Relaxation rate of a birth–death process with pairwise autocatalysis

A count n = 0, 1, 2, … rises by one at rate b(n) = 16 + 0.1n(n − 1) (inflow + pairwise autocatalysis) and falls by one at rate d(n) = n + 0.2n(n − 1) + 0.02n(n − 1)(n − 2) (decay + pairwise competition + three-body loss). Bound the generator's gap Δ, with no cut-off on n.

Bounds are rounded outwards (lower ones down, upper ones up), and the constant B in Hardy's inequality is rounded up. Percentages come from the printed bounds.

For any observable f, the differences f(n+1) − f(n) decay under a tridiagonal matrix whose row n is −d(n), a(n) = b(n) + d(n+1), −b(n+1). Constants drop out, so its lowest level is Δ. A positive trial vector with successive ratios v(n) gives Chen's Barta-type bound Δ ≥ inf κ(n), κ = a(n) − d(n)/v(n−1) − b(n+1)v(n).
With v = 1, κ = 0.06n² + 0.14n + 1, and runs 1, 1.2, 1.52, 1.96, 2.52, 3.2, …. Its least value is at n = 0, so Δ ≥ 1.

From π(n+1)/π(n) = b(n)/d(n+1), the equilibrium π runs 0.000094, 0.0015, 0.010, 0.038, 0.091, 0.153, 0.192, 0.186, 0.145, 0.093, 0.051, 0.024, 0.010, 0.0037, …, with median 7. Hardy's inequality gives Δ ≥ 1/(4B), where B is the largest product of a tail's probability and the resistance Σ1/(πb) between it and the median. From the unrounded π, the largest on each side are 0.294 × 0.637 for n ≤ 5 and 0.184 × 0.586 for n ≥ 9. So Δ ≥ 1/(4 × 0.188) ≥ 1.32.

To force κ ≥ x, take p(n) = b(n+1)v(n) from the pivots p(n) = a(n) − x − b(n)d(n)/p(n−1):
n | b | d | a | p at x = 4.3, rounded down | at 4.4, up
0 | 16 | 0 | 17 | 12.7 | 12.6
1 | 16 | 1 | 18.4 | 12.84 | 12.74
2 | 16.2 | 2.4 | 20.52 | 13.19 | 13.07
3 | 16.6 | 4.32 | 23.48 | 13.74 | 13.6
4 | 17.2 | 6.88 | 27.4 | 14.48 | 14.3
5 | 18 | 10.2 | 32.4 | 15.42 | 15.17
6 | 19 | 14.4 | 38.6 | 16.55 | 16.17
7 | 20.2 | 19.6 | 46.12 | 17.89 | 17.24
8 | 21.6 | 25.92 | 55.08 | 19.48 | 18.21
9 | 23.2 | 33.48 | 65.6 | 21.42 | 18.55
10 | 25 | 42.4 | 77.8 | 24.01 | 16.26
11 | 27 | 52.8 | 91.8 | 28.12 | −0.2752
12 | 29.2 | 64.8 | 107.72 | 36.13 | –
13 | 31.6 | 78.52 | 125.68 | – | –
As p(12) ≥ b(13), continue with v = 1. Then κ(13 + j) − 4.3 ≥ 0.06j² + 1.7j + 8.66 ≥ 0, so Δ ≥ 4.3. The pivot −0.2752 shows that a finite block has a level at or below 4.4, so Δ ≤ 4.4.

The same two tests, with x optimized:
pivots kept | tail v | Δ ≥ | Δ ≤ | width over the best upper bound | seconds
3 | 1 | 1.47 | 11.4 | 230% | 0.05
5 | 1 | 2.27 | 8.14 | 136% | 0.04
8 | 1 | 3.63 | 5.45 | 42% | 0.05
11 | 1 | 4.252 | 4.49 | 5.5% | 0.06
14 | 1 | 4.3207 | 4.3325 | 0.27% | 0.04
16 | 1 | 4.32309 | 4.32406 | 0.022% | 0.06
19 | 1 | 4.32326 | 4.32328 | <0.001% | 0.05

So 4.32326 ≤ Δ ≤ 4.32328, a width of under 0.001% of the upper bound. Hardy reaches 31% of that bound, and v = 1 reaches 23%. The test function n has ⟨b⟩/Var n ≈ 20.2/4.29, about 1.09 times that bound (uncertified).